Temple and Schur bounds for Ni₂Cr₂ as a square with coupled diagonals

Sites 1, 4 are Ni²⁺ (s = 1); sites 2, 3 are Cr³⁺ (s = 3/2). H = Σ J Sᵢ·Sⱼ over 6 bonds (model values, cm⁻¹):
J = 8 on 1–3, 2–3, 2–4
J = −8 on 1–4
J = −5 on 1–2
J = −4 on 3–4
Bound E(S), the lowest energy of total spin S, and find the ground state's spin.

Bounds are rounded outwards (lower ones down, upper ones up), and the squared elements w and the terms of Schur's sum are rounded up. Errors and differences come from the printed numbers.

With S(…) summing spins, H is H₀ = −5 S₁·S₂ − 4 S₃·S₄ + 8 S(1,2)·S(3,4) plus V = −16 S₁·S₄. If S(1,2) and S(3,4) have spins a and b, H₀ has Kambe's levels ε = −6.5 a(a+1) − 6 b(b+1) + 4 S(S+1) + 25.875. Also −16 S₁·S₄ ≥ −16×1×1 = −16.

By Weyl, a sector's nth level is at least its nth ε − 16; ρ is this bound for n = 2. Its first Kambe state has ⟨H⟩ = η ≥ E, where each bond of V adds J × projection factors × the dot product of the groups it joins. V's squared elements w to other states follow from 6j symbols, and only nonzero ones are listed. Temple gives E ≥ η − Σw/(ρ − η) if η < ρ. The Schur complement gives E ≥ L if L < ρ and Σ w/(ε − 16 − L) ≤ η − L.

S = 0, 3 multiplets: (a, b) = (5/2, 5/2) at ε = −83.5, (3/2, 3/2) at −21, (1/2, 1/2) at 16.5.
  η = −83.5 − 16×(2/5)×(2/5)×(−35/4) = −61.1, and ρ = −37.
  To (3/2, 3/2) at −21: w = 16²×27/50 = 138.24
  Temple: E ≥ −61.1 − 138.24/24.1 ≥ −66.84.
  Schur: L = −65.89 works, as 138.24/28.89 ≤ 4.786 ≤ 4.79.

S = 1, 7 multiplets: (a, b) = (5/2, 5/2) at ε = −75.5, (5/2, 3/2) at −45.5, (3/2, 5/2) at −43, (3/2, 3/2) at −13, …
  η = −75.5 − 16×(2/5)×(2/5)×(−31/4) = −55.66, and ρ = −61.5.
  To (5/2, 3/2) at −45.5: w = 16²×84/625 < 34.41
  To (3/2, 5/2) at −43: w = 16²×84/625 < 34.41
  To (3/2, 3/2) at −13: w = 16²×567/1250 < 116.2
  Temple fails, as η ≥ ρ.
  Schur: L = −67.9 works, as 34.41/6.4 + 34.41/8.9 + 116.2/38.9 ≤ 5.377 + 3.867 + 2.988 = 12.232 ≤ 12.24.

S = 2, 8 multiplets: (a, b) = (5/2, 5/2) at ε = −59.5, (5/2, 3/2) at −29.5, (3/2, 5/2) at −27, (5/2, 1/2) at −11.5, …
  η = −59.5 − 16×(2/5)×(2/5)×(−23/4) = −44.78, and ρ = −45.5.
  To (5/2, 3/2) at −29.5: w = 16²×216/625 < 88.48
  To (3/2, 5/2) at −27: w = 16²×216/625 < 88.48
  To (3/2, 3/2) at 3: w = 16²×189/625 < 77.42
  Temple fails, as η ≥ ρ.
  Schur: L = −58.76 works, as 88.48/13.26 + 88.48/15.76 + 77.42/45.76 ≤ 6.673 + 5.615 + 1.692 = 13.98 ≤ 13.98.

Diagonalization certifies −64.284 ≤ E(0) ≤ −64.283. Errors from that upper end, relative to η − E ≈ −61.1 + 64.283 = 3.183, with Schur and Ritz keeping the lowest Kambe states exactly:
  Weyl: ≥ −99.5 (1106%)
  Temple: ≥ −66.84 (80%)
  1 state: ≥ −65.89 (50%), ≤ −61.1 (100%)
  2 states: ≥ −64.379 (3.0%), ≤ −64.02 (8.3%)
With the true second level, about −21.46, in place of ρ, Temple's formula would give −61.1 − 138.24/39.64 ≈ −64.59, an error of 9.6%.

For other spins Weyl gives E(3) ≥ −51.5 from (5/2, 5/2), E(4) ≥ −19.5 from (5/2, 5/2), E(5) ≥ 20.5 from (5/2, 5/2). That leaves S = 0 and 1 open. With every sector diagonalized, E(0) ≤ −64.283 and any other spin has E ≥ −61.8, so 0 is lowest, by at least 2.483 cm⁻¹.